A moment bootstrap for the Hubbard model on the Union Jack lattice at n = 7/4

Spin-½ electrons move on an infinite two-dimensional lattice with sites A and B in each cell. Each cell's bonds, with the far end's cell offset in brackets, are of two types:
  α (half-diagonals): A–B, B–A(1,0), B–A(0,1), B–A(1,1), with t = 1
  β (sides): A–A(1,0), A–A(0,1), with t = 0.25
Coordination numbers are 8 for A, and 4 for B.

  H = −Σ_bonds t T_ij + Σ_sites U d_i,

with T_ij = Σ_σ (c†_iσ c_jσ + h.c.), n_i = n_i↑ + n_i↓ and d_i = n_i↑ n_i↓. Here U = 4. There are n = 7/4 electrons per site, or 7/2 per cell, and e is the ground-state energy per site. Which families of operators raise the lower bound on e most?

Bounds on e are rounded outwards (lower ones down, upper ones up). Gaps and percentages come from the rounded bounds.

For any operators O_a, the matrix ⟨O_a† O_b⟩ is positive semidefinite. The expectation values (moments) of a ground state averaged over the symmetries of H obey this. So the least energy of all symmetric moments that do, and that have the given density, is a lower bound, which a sum of squares certifies. Sites are named by position, so B10 is site B of cell (1,0). The equations of motion
  [c↑(A11), H] = −[c↑(B00) + c↑(B01) + c↑(B10) + c↑(B11)] − 0.25 [c↑(A01) + c↑(A10) + c↑(A12) + c↑(A21)] + 4 n↓(A11) c↑(A11),
  [c↑(B00), H] = −[c↑(A00) + c↑(A01) + c↑(A10) + c↑(A11)] + 4 n↓(B00) c↑(B00)
suggest which O to try.

Positive density matrices on single bonds, kept throughout, give e ≥ 1.86721. At that optimum the amplitudes g = ⟨c†_i↑ c_j↑⟩ around site A have Σg² = 4 × 0.124² + 4 × 0.141² ≈ 0.141, above Pauli's limit ⟨n↑⟩(1 − ⟨n↑⟩) = 0.859 × 0.141 ≈ 0.121. Operators are taken from windows: those of radius 0 to 3, counted in bonds, around the sites A00 B00 A01 hold 3, 14, 34 and 62 sites. Taking as O every c_i and c†_i in the largest window gives 2.24842. That optimum has Σg² = 4 × 0.103² + 4 × 0.076² ≈ 0.066. The site is empty, spin up, spin down or doubly occupied with probabilities 0, 0.1125, 0.1125 and 0.775, for which Cauchy–Schwarz allows 0.1125(√0 + √0.775)² ≈ 0.087. Adding b_iσ = (2n_i,−σ − 1)c_iσ gives 2.26617. With windows of radius 0, 1, 2 and 3 this bound is 2.11721, 2.23214, 2.25811 and 2.26617.

Upper bounds come from trial states. Uncorrelated sites, filled at random so as to minimize just the on-site terms, have energy 3. A Hartree–Fock state with no appreciable local spins and about equal densities on equivalent sites gives e ≤ 2.32443. Separate strips holding 7/9 of the bonds, in matrix-product states of bond dimension 50, give e ≤ 2.36260. A gap is the distance from a lower bound to 2.32443, relative to the energy 3 − 2.32443 = 0.67557 gained over the uncorrelated sites.

Each round now tries every remaining family and keeps the best. One-site operators fill the window of radius 1, and the others that of radius 0, which has 3 bonds. Here a pair i, j is a bond; a triple i, j, k is any three connected sites; ñ_i = n_i − 1; S is the spin. Adjoints and all spin components are included. The 4-site ρ is the density matrix of the sites B00 A01 B01 A11. A ground state also has ⟨[H, O]⟩ = 0, which is tried for number-conserving O of low degree whose equation needs no new moments. Trials above a size limit were skipped. Each entry is the rise of the rounded lower bound, in percent of the distance 0.05826 from 2.26617 to the upper bound, and 0 stands for anything under 0.05.
family | new moments at first | round 1 | round 2 | round 3 | round 4 | round 5 | round 6
{n_i, n_i², S_i, c†_i c_j} | 88 | 0 | 0 | 0 | 0 | 0 | 0
{c_i c_i, c_i c_j} | 28 | 0 | 0 | 0 | 0 | 0 | 0
ñ_i c_j | 215 | 1.7 | 1.0 | 0.9 | kept | kept | kept
S_i c_j | 216 | 4.6 | 1.1 | kept | kept | kept | kept
c†_i c_j c_j | 218 | 0.1 | 0.1 | 0.2 | 0.2 | 0.1 | not tried
S_i S_j | 2 | 0 | 0 | 0 | 0 | 0 | 0
{c†_i b_j, b†_i b_j} | 26 | 0 | 0 | 0 | 0 | 0 | 0
S_i b_j | 216 | 5.4 | kept | kept | kept | kept | kept
c†_i c_j c_k | 364 | 0.1 | 0 | 0.1 | 0.3 | 0.2 | kept
ñ_i ñ_j c_k | 199 | 0 | 0 | 0 | 0.1 | 0 | 0
c_i c_j c_k | 3 | 0 | 0 | 0 | 0 | 0 | 0
4-site ρ | 283 | 0.1 | 0.7 | 0.3 | 0.5 | kept | kept
⟨[H, O]⟩ = 0 | 0 | 0.1 | 0 | 0.1 | 0.1 | 0.1 | 0.1
Once S_i b_j is in, the gain from 4-site ρ grows from 0.1% to 0.7%. Most of what S_i c_j offered in round 1 is also supplied by S_i b_j.

In the ladder each row adds to those above it. The last columns are some uncertified means at one optimum. Sums and limits use their unrounded values.
added | moments | largest matrix | seconds for this solve alone | lower bound | gap | d_i on A | d_i on B | T_ij on α | T_ij on β | S_i·S_j on β | Σg² | its Cauchy–Schwarz limit
bonds only | 22 | 4 | <0.1 | 1.86721 | 68% | 0.719 | 0.781 | 0.496 | 0.562 | 0.000 | 0.141 | 0.101
c_i | 73 | 62 | <0.1 | 2.24842 | 11% | 0.775 | 0.725 | 0.414 | −0.306 | −0.012 | 0.066 | 0.087
b_i | 190 | 124 | 0.6 | 2.26617 | 8.6% | 0.774 | 0.727 | 0.405 | −0.293 | −0.063 | 0.062 | 0.092
S_i b_j | 406 | 130 | 0.9 | 2.26933 | 8.2% | 0.774 | 0.728 | 0.404 | −0.291 | −0.011 | 0.062 | 0.092
S_i c_j | 615 | 136 | 1 | 2.26999 | 8.1% | 0.774 | 0.728 | 0.403 | −0.290 | −0.011 | 0.062 | 0.092
ñ_i c_j | 830 | 142 | 2 | 2.27050 | 8.0% | 0.774 | 0.728 | 0.403 | −0.290 | −0.008 | 0.062 | 0.093
4-site ρ | 1076 | 142 | 4 | 2.27079 | 7.9% | 0.775 | 0.728 | 0.403 | −0.290 | −0.009 | 0.062 | 0.093
c†_i c_j c_k | 1421 | 148 | 4 | 2.27090 | 7.9% | 0.775 | 0.728 | 0.403 | −0.290 | −0.009 | 0.062 | 0.093
⟨[H, O]⟩ = 0 | 1421 | 148 | 5 | 2.27097 | 7.9% | 0.775 | 0.728 | 0.403 | −0.290 | −0.008 | 0.062 | 0.093
all the others at once | 1963 | 157 | 8 | 2.27216 | 7.7% | 0.775 | 0.729 | 0.404 | −0.293 | −0.009 | 0.062 | 0.094

From the bound 2.27097 after round 6, leaving out c_i costs 0.07055; b_i costs 0.01698; S_i b_j costs 0.00046; ñ_i c_j costs 0.00044; S_i c_j costs 0.00035; 4-site ρ costs 0.00025; c†_i c_j c_k costs 0.00014; ⟨[H, O]⟩ = 0 costs 0.00007.

The gap 0.05227 of the best bound splits among the terms of H by the difference of their uncertified means:
term | coefficient per site | mean in the bound | in the best trial state | part of the gap
d_i on A | 2 | 0.77480 | 0.78422 | 0.019
d_i on B | 2 | 0.72903 | 0.74725 | 0.036
T_ij on α bonds | −2 | 0.40435 | 0.40644 | −0.004
T_ij on β bonds | −0.25 | −0.29273 | −0.29739 | 0.001

Result: 2.27216 ≤ e ≤ 2.32443, a gap of 7.7%.